From D towards DQG, one inequality at a time: HNCHCl, (4e, 4o)

The model geometry is planar Cs, with these bond lengths in Å: C–N 1.25; C–Cl 1.76; N–H1 1.02; C–H2 1.09. Angles: Cl–C–N 127°, H2–C–N 122°, H1–N–C 114°. Dihedral: Cl–C–N–H1 0°. H is the Coulomb Hamiltonian of 4 electrons in the 4 natural orbitals of a ¹A′ CASSCF/cc-pVDZ solution, with 14 inner orbitals (12 a′, 2 a″) kept full. This finite model is defined by its integrals in double precision, and its lower bounds say nothing about the continuum.

Orbitals (Cs labels; main atomic weights):
1 (a′): σ(C–Cl); Cl 3p 61%, C 2p 26%
2 (a″): π(C–N); N 2p 55%, C 2p 44%
3 (a″): π*(C–N); C 2p 53%, N 2p 45%
4 (a′): σ*(C–Cl); Cl 3p 35%, C 2p 33%

The determinant Φ with occupations |2200⟩ lies at −552.9687 hartree. E is H's lowest singlet eigenvalue, in millihartree (mEh) from there, and −E will be called the correlation energy. Starting from the D lower bound, how much does each short violated inequality of type Q or G buy?

Energy bounds are rounded outwards (lower ones down, upper ones up). The gaps and percentages that follow come from the printed numbers.

⟨H⟩ is linear in the one- and two-electron density matrices (the moments), so its minimum under conditions that every state obeys is a lower bound, here certified in interval arithmetic. The minimizing moments are called the optimum. With annihilators a, occupations n = a†a and their total N, ⟨B†B⟩ ≥ 0 for any linear combination B of monomials aa (D), a†a† (Q) or a†a (G). The moments are spin-invariant, and obey the sum rules ⟨X(N − 4)⟩ = ⟨XS_z⟩ = 0 for X = 1 or a†a.

Full CI (12 ¹A′ functions) gives a state Ψ with the leading weights |2200⟩ 0.947, |2020⟩ 0.039, |0202⟩ 0.011, |1111⟩ 0.0025, |0022⟩ 0.00050 and occupations 1.975, 1.919, 0.082, 0.025. Ψ proves E ≤ −51.776 and is numerically exact, so a lower bound's gap to that is its own slack. D gives E ≥ −520.1, a gap of 905% of the correlation energy, and DQG gives E ≥ −53.435 (3.2%, in 0.03 s). Each step below finds a few monomials that expose a violation in the last optimum, imposes the condition on all their combinations (a small block of its matrix), and minimizes again. Progress is given as a share of the way from D to DQG. Moments are uncertified, and those of the D optimum include the occupations 1.989, 1.828, 0.172, 0.011.

Step 1. The optimum violates Q on orbital 1 [σ(C–Cl)]. For B = a†₁↑a†₁↓, B†B = (1−n₁↑)(1−n₁↓) = 1 − n₁↑ − n₁↓ + n₁↑n₁↓ has the mean 0.011 in Ψ, but −0.989 in that optimum. Then E ≥ −163.2, up by 356.9, and 76% of the way.

Step 2. The optimum violates G on orbitals 1 [σ(C–Cl)] and 2 [π(C–N)]. Take B₁ = a†₂↑a₁↓ and B₂ = a†₁↑a₂↓.
rounded mean of | Ψ | after step 1
B₁†B₁ = n₁↓(1−n₂↑) = n₁↓ − n₁↓n₂↑ | 0.039 | 0.010
B₂†B₂ = (1−n₁↑)n₂↓ = n₂↓ − n₁↑n₂↓ | 0.011 | −0.019
B₁†B₂ = a†₁↓a₂↑a†₁↑a₂↓ = −a†₁↑a†₁↓a₂↓a₂↑ | −0.002 | 0.899
The last column's −0.019 for B₂ is already impossible, and the cross term makes it worse. For B = B₁ − B₂, ⟨B†B⟩ = 0.010 − 0.019 − 2×0.899 = −1.807, against 0.054 in Ψ. Then E ≥ −149.4, up by 13.8, and 79% of the way.

Step 3. The optimum violates G on orbitals 1 [σ(C–Cl)], 2 [π(C–N)] and 3 [π*(C–N)]. Take B₁ = a†₁↑a₃↓ and B₂ = a†₁↑a₂↓.
rounded mean of | Ψ | after step 2
B₁†B₁ = (1−n₁↑)n₃↓ = n₃↓ − n₁↑n₃↓ | 0.001 | 0.003
B₂†B₂ = (1−n₁↑)n₂↓ = n₂↓ − n₁↑n₂↓ | 0.011 | 0.000
B₁†B₂ = (1 − n₁↑)a†₃↓a₂↓ | 0.000 | 0.132
In the last column B₂ has a mean square of about zero, which by Cauchy–Schwarz leaves no room for such a cross term. For B = B₁ − B₂, ⟨B†B⟩ = 0.003 + 0.000 − 2×0.132 = −0.261, against 0.012 in Ψ. Then E ≥ −113.2, up by 36.2, and 87% of the way.

Step 4. The optimum violates G on orbitals 1 [σ(C–Cl)] and 4 [σ*(C–Cl)]. Take B₁ = a†₁↑a₄↓ and B₂ = a†₁↑a₁↓.
rounded mean of | Ψ | after step 3
B₁†B₁ = (1−n₁↑)n₄↓ = n₄↓ − n₁↑n₄↓ | 0.012 | 0.040
B₂†B₂ = (1−n₁↑)n₁↓ = n₁↓ − n₁↑n₁↓ | 0.001 | −0.014
B₁†B₂ = (1 − n₁↑)a†₄↓a₁↓ | 0.000 | −0.067
The last column's −0.014 for B₂ is already impossible, and the cross term makes it worse. For B = B₁ + B₂, ⟨B†B⟩ = 0.040 − 0.014 − 2×0.067 = −0.108, against 0.013 in Ψ. Then E ≥ −109.0, up by 4.2, and 88% of the way.

Step 5. The optimum violates G on orbitals 1 [σ(C–Cl)], 2 [π(C–N)], 3 [π*(C–N)] and 4 [σ*(C–Cl)]. Take B₁ = a†₄↓a₁↓, B₂ = a†₁↑a₄↑ and B₃ = a†₂↓a₃↓.
rounded mean of | Ψ | after step 4
B₁†B₁ = n₁↓(1−n₄↓) = n₁↓ − n₁↓n₄↓ | 0.987 | 0.944
B₂†B₂ = (1−n₁↑)n₄↑ = n₄↑ − n₁↑n₄↑ | 0.012 | 0.044
B₃†B₃ = (1−n₂↓)n₃↓ = n₃↓ − n₂↓n₃↓ | 0.040 | 0.043
B₁†B₂ = a†₁↓a₄↓a†₁↑a₄↑ = a†₁↑a†₁↓a₄↓a₄↑ | −0.106 | −0.230
B₁†B₃ = a†₁↓a₄↓a†₂↓a₃↓ = −a†₁↓a†₂↓a₄↓a₃↓ | −0.009 | −0.202
B₂†B₃ = a†₄↑a₁↑a†₂↓a₃↓ = −a†₂↓a†₄↑a₃↓a₁↑ | 0.003 | −0.001
For B = B₁ + 2B₂ + 2B₃, the last column gives ⟨B†B⟩ = 0.944 + 4×0.044 + 4×0.043 − 4×0.230 − 4×0.202 − 8×0.001 = −0.444, against 0.759 in Ψ. Then E ≥ −96.3, up by 12.7, and 91% of the way.

Step 6. The optimum violates Q on orbitals 2 [π(C–N)] and 3 [π*(C–N)]. Take B₁ = a†₃↑a†₃↓ and B₂ = a†₂↑a†₂↓.
rounded mean of | Ψ | after step 5
B₁†B₁ = (1−n₃↑)(1−n₃↓) = 1 − n₃↑ − n₃↓ + n₃↑n₃↓ | 0.958 | 0.950
B₂†B₂ = (1−n₂↑)(1−n₂↓) = 1 − n₂↑ − n₂↓ + n₂↑n₂↓ | 0.039 | 0.036
B₁†B₂ = a₃↓a₃↑a†₂↑a†₂↓ = a†₂↑a†₂↓a₃↓a₃↑ | −0.194 | −0.263
For B = B₁ + 3B₂, the last column gives ⟨B†B⟩ = 0.950 + 9×0.036 − 6×0.263 = −0.304, against 0.145 in Ψ. Then E ≥ −93.9, up by 2.4, and 91% of the way.

Step 7. The optimum violates Q on orbitals 2 [π(C–N)] and 3 [π*(C–N)]. Take B₁ = a†₂↑a†₂↓ and B₂ = a†₂↑a†₃↓.
rounded mean of | Ψ | after step 6
B₁†B₁ = (1−n₂↑)(1−n₂↓) = 1 − n₂↑ − n₂↓ + n₂↑n₂↓ | 0.039 | 0.057
B₂†B₂ = (1−n₂↑)(1−n₃↓) = 1 − n₂↑ − n₃↓ + n₂↑n₃↓ | 0.001 | 0.001
B₁†B₂ = −(1 − n₂↑)a†₃↓a₂↓ | 0.000 | 0.040
In the last column the cross term's size exceeds the Cauchy–Schwarz limit √(0.057×0.001) = 0.008. For B = B₁ − 2B₂, ⟨B†B⟩ = 0.057 + 4×0.001 − 4×0.040 = −0.099, against 0.043 in Ψ. Then E ≥ −90.1, up by 3.8, and 92% of the way.

Step 8. The optimum violates Q on orbitals 1 [σ(C–Cl)], 2 [π(C–N)] and 3 [π*(C–N)]. Take B₁ = a†₁↑a†₁↓ and B₂ = a†₂↑a†₃↓.
rounded mean of | Ψ | after step 7
B₁†B₁ = (1−n₁↑)(1−n₁↓) = 1 − n₁↑ − n₁↓ + n₁↑n₁↓ | 0.011 | 0.028
B₂†B₂ = (1−n₂↑)(1−n₃↓) = 1 − n₂↑ − n₃↓ + n₂↑n₃↓ | 0.001 | 0.003
B₁†B₂ = a₁↓a₁↑a†₂↑a†₃↓ = a†₂↑a†₃↓a₁↓a₁↑ | 0.000 | −0.047
In the last column the cross term's size exceeds the Cauchy–Schwarz limit √(0.028×0.003) = 0.009. For B = B₁ + B₂, ⟨B†B⟩ = 0.028 + 0.003 − 2×0.047 = −0.063, against 0.012 in Ψ. Then E ≥ −89.0, up by 1.1, and 92% of the way.

Step 9. The optimum violates G on orbitals 1 [σ(C–Cl)], 2 [π(C–N)], 3 [π*(C–N)] and 4 [σ*(C–Cl)]. Take B₁ = a†₃↓a₂↓, B₂ = a†₂↑a₃↑ and B₃ = a†₁↑a₄↑.
rounded mean of | Ψ | after step 8
B₁†B₁ = n₂↓(1−n₃↓) = n₂↓ − n₂↓n₃↓ | 0.959 | 0.940
B₂†B₂ = (1−n₂↑)n₃↑ = n₃↑ − n₂↑n₃↑ | 0.040 | 0.059
B₃†B₃ = (1−n₁↑)n₄↑ = n₄↑ − n₁↑n₄↑ | 0.012 | 0.032
B₁†B₂ = a†₂↓a₃↓a†₂↑a₃↑ = a†₂↑a†₂↓a₃↓a₃↑ | −0.194 | −0.226
B₁†B₃ = a†₂↓a₃↓a†₁↑a₄↑ = −a†₁↑a†₂↓a₄↑a₃↓ | −0.028 | −0.160
B₂†B₃ = a†₃↑a₂↑a†₁↑a₄↑ = −a†₁↑a†₃↑a₄↑a₂↑ | 0.009 | 0.005
For B = B₁ + 2B₂ + 2B₃, the last column gives ⟨B†B⟩ = 0.940 + 4×0.059 + 4×0.032 − 4×0.226 − 4×0.160 + 8×0.005 = −0.200, against 0.351 in Ψ. Then E ≥ −86.2, up by 2.8, and 93% of the way.

Step 10. The optimum violates Q on orbitals 1 [σ(C–Cl)] and 4 [σ*(C–Cl)]. Take B₁ = a†₁↑a†₁↓ and B₂ = a†₁↑a†₄↓.
rounded mean of | Ψ | after step 9
B₁†B₁ = (1−n₁↑)(1−n₁↓) = 1 − n₁↑ − n₁↓ + n₁↑n₁↓ | 0.011 | 0.022
B₂†B₂ = (1−n₁↑)(1−n₄↓) = 1 − n₁↑ − n₄↓ + n₁↑n₄↓ | 0.001 | 0.002
B₁†B₂ = −(1 − n₁↑)a†₄↓a₁↓ | 0.000 | 0.023
In the last column the cross term's size exceeds the Cauchy–Schwarz limit √(0.022×0.002) = 0.007. For B = B₁ − B₂, ⟨B†B⟩ = 0.022 + 0.002 − 2×0.023 = −0.022, against 0.012 in Ψ. Then E ≥ −84.4, up by 1.8, and 93% of the way.

Some later steps, taken in the same way:
step | type | the block's lowest eigenvalue | E ≥ | of the way | gap over −E
15 | G | −0.015 | −69.5 | 97% | 34%
20 | Q | −0.0079 | −64.3 | 98% | 24%
30 | G | −0.000020 | −63.2 | 98% | 22%

At step 10, withdrawing the block of step 1, 2, 3, 4, 5, 6, 7, 8, 9 or 10 would cost under 0.1, 8.4, 7.0, under 0.1, 5.5, 0.4, 5.8, 1.9, 4.5 or 1.8 mEh. After step 30 the search finds nothing more to add. After step 30, the whole matrices still have an eigenvalue of −0.0066 in Q and −0.063 in G.